Free energy of the three-state Potts antiferromagnet on the deltoidal trihexagonal lattice

The infinite deltoidal trihexagonal lattice has sites A to F in each cell (x,y). The bonds are A–B, A–C, A–F(0,−1), B–D(−1,0), B–E, B–E(0,−1), C–D, C–E, C–E(1,−1), D–F, E–F, E–F(−1,0) and their translates, where a bare letter means cell 0. Each site has one of the colours a, b, c, and δᵢⱼ is 1 for equal colours and 0 otherwise. The Boltzmann weight has a factor (1/10)^δᵢⱼ for each bond. Z sums these weights on a box of N sites with free boundaries. Bound p = lim (ln Z)/N, which is −βf per site.

Bounds are rounded outwards (lower ones down, upper ones up), and the gaps between them come from the printed numbers.

Give the states a, b, c independent probabilities (1/33, 31/33, 1/33) on A and D; (1/2, 0, 1/2) on B, C and F; (1/751, 749/751, 1/751) on E. By Gibbs–Bogoliubov, p is at least any state's entropy plus its mean log weight, here 0.44017 + 0.03163 ln(1/10), so p ≥ 0.3673.

Order the sites by y, then x, then letter, and write the weight as a product of one factor W per site, which depends on that site and on a few earlier ones, its shield. Summing over the last site turns its W into a number R(shield), and so on backwards, so each site multiplies Z by between min R and max R. Moving a positive factor from some sites in one W to their translates in another leaves p unchanged, and can make R more even. Each site is numbered 0, and its shield 1, 2, … is the first k of its list, but always includes those before the semicolon, with which it interacts.
A: F(0,−1); E(1,−1), D(−1,0), E(0,−1), F(−1,0), F(1,−1), E(2,−1)
B: A, D(−1,0), E(0,−1); F(−1,0), E(1,−1), E(−1,0), E(2,−1)
C: A, E(1,−1); F(−1,0), B, F(1,−1), E(2,−1), E(−1,0)
D: C; E(1,−1), F(−1,0), B, F(1,−1), E(2,−1), E(3,−1)
E: C, B, F(−1,0); D, E(−1,0), E(2,−1), E(1,−1)
F: E, D; E(2,−1), E(1,−1), F(1,−1), E(3,−1), F(2,−1)
Shield states are listed up to permuting the colours.

With nothing moved, only the sites that interact with site 0 matter.
A: W = (1/10)^δ₀₁, and R = 1/10 + 2 = 21/10 always.
B: W = (1/10)^(δ₀₁ + δ₀₂ + δ₀₃), so R(aaa) = 0.001 + 2 = 2.001, R(aab) = R(aba) = R(abb) = 0.010 + 0.100 + 1 = 1.110, R(abc) = 3×0.1000 = 0.3000.
C: W = (1/10)^(δ₀₁ + δ₀₂), so R(aa) = 1/100 + 2 = 201/100, R(ab) = 2×1/10 + 1 = 6/5.
D: W = (1/10)^δ₀₁, and R = 1/10 + 2 = 21/10 always.
E: W = (1/10)^(δ₀₁ + δ₀₂ + δ₀₃), so R(aaa) = 0.001 + 2 = 2.001, R(aab) = R(aba) = R(abb) = 0.010 + 0.100 + 1 = 1.110, R(abc) = 3×0.1000 = 0.3000.
F: W = (1/10)^(δ₀₁ + δ₀₂), so R(aa) = 1/100 + 2 = 201/100, R(ab) = 2×1/10 + 1 = 6/5.
Hence, rounding outwards, 21/10 × 0.3000 × 6/5 × 21/10 × 0.3000 × 6/5 ≤ e^(6p) ≤ 21/10 × 2.001 × 201/100 × 21/10 × 2.001 × 201/100, and −0.094 ≤ p ≤ 0.712.

At k = 2, move factors from 2,3 of B to 0,2 of D; 1,2 of C to 0,2 of A and 1,2 of D to 0,2 of C.
A: W = (1/10)^δ₀₁ · (5/3)^δ₀₂, so R(aa) = 1/6 + 2 = 13/6, R(ab) = 1/10 + 5/3 + 1 = 83/30.
B: W = (1/10)^(δ₀₁ + δ₀₂ + δ₀₃) · (1/2)^δ₂₃, so R(aaa) = 0.001 + 2×0.500 = 1.001, R(aab) = R(aba) = 0.010 + 0.100 + 1 = 1.110, R(abb) = 0.0500 + 0.0050 + 0.5000 = 0.5550, R(abc) = 3×0.1000 = 0.3000.
C: W = (1/10)^(δ₀₁ + δ₀₂) · (3/5)^δ₁₂ · (3/4)^δ₀₂, so R(aa) = 0.005 + 2×0.600 = 1.205, R(ab) = 0.100 + 0.075 + 1 = 1.175.
D: W = (1/10)^δ₀₁ · 2^δ₀₂ · (4/3)^δ₁₂, so R(aa) = 4/15 + 2×4/3 = 44/15, R(ab) = 1/10 + 2 + 1 = 31/10.
E: W = (1/10)^(δ₀₁ + δ₀₂ + δ₀₃), so R(aaa) = 0.001 + 2 = 2.001, R(aab) = R(aba) = R(abb) = 0.010 + 0.100 + 1 = 1.110, R(abc) = 3×0.1000 = 0.3000.
F: W = (1/10)^(δ₀₁ + δ₀₂), so R(aa) = 1/100 + 2 = 201/100, R(ab) = 2×1/10 + 1 = 6/5.
Hence, rounding outwards, 13/6 × 0.3000 × 1.175 × 44/15 × 0.3000 × 6/5 ≤ e^(6p) ≤ 83/30 × 1.110 × 1.205 × 31/10 × 2.001 × 201/100, and −0.036 ≤ p ≤ 0.639.

Next, arbitrary moved factors are optimized for each side separately, the lower one by a local search, which tries breaking the symmetry only up to k = 6. The upper bound is then the Markov entropy decomposition, which replaces the entropy per site by that of a site given its shield. Gaps are relative to Δ = p + 0.4364, the gain over uniformly random states, which is 0.897 at the midpoint of the best bounds.
k | shield states | p ≥ | p ≤ | gap/Δ | time
1 | 16 | 0.406 | 0.712 | 34% | 0.3 s
2 | 18 | 0.413 | 0.626 | 24% | 0.3 s
3 | 30 | 0.432 | 0.596 | 18% | 0.3 s
4 | 84 | 0.434 | 0.517 | 9.3% | 0.5 s
5 | 246 | 0.434 | 0.502 | 7.6% | 1 s
6 | 732 | 0.434 | 0.493 | 6.6% | 5 s
7 | 2,190 | 0.434 | 0.487 | 5.9% | 7 s

The table's best lower bound uses factors that break the symmetry as the product state does. The symmetric ones found give only 0.380. The Bethe approximation, 0.4542, is not excluded by the bounds. At k = 5, the upper bound is 0.712 with nothing moved, no better with one-site factors, 0.516 with pairs, 0.503 with triples and 0.502 with four-site factors, as with all factors.

The local distribution that attains the k = 7 upper bound has, uncertified, ⟨δᵢⱼ⟩ = 0.018, against 0.016 in the product state. With the weight (1/10)^(δᵢⱼ) changed to w^(δᵢⱼ), the bounds on p are these.
w | product state ≥ | k = 5 ≥ | k = 5 ≤
1/20 | 0.353 | 0.385 | 0.486
1/15 | 0.357 | 0.393 | 0.491
1/10 | 0.367 | 0.434 | 0.502
1/8 | 0.375 | 0.417 | 0.511
1/6 | 0.390 | 0.455 | 0.529
1/4 | 0.428 | 0.529 | 0.571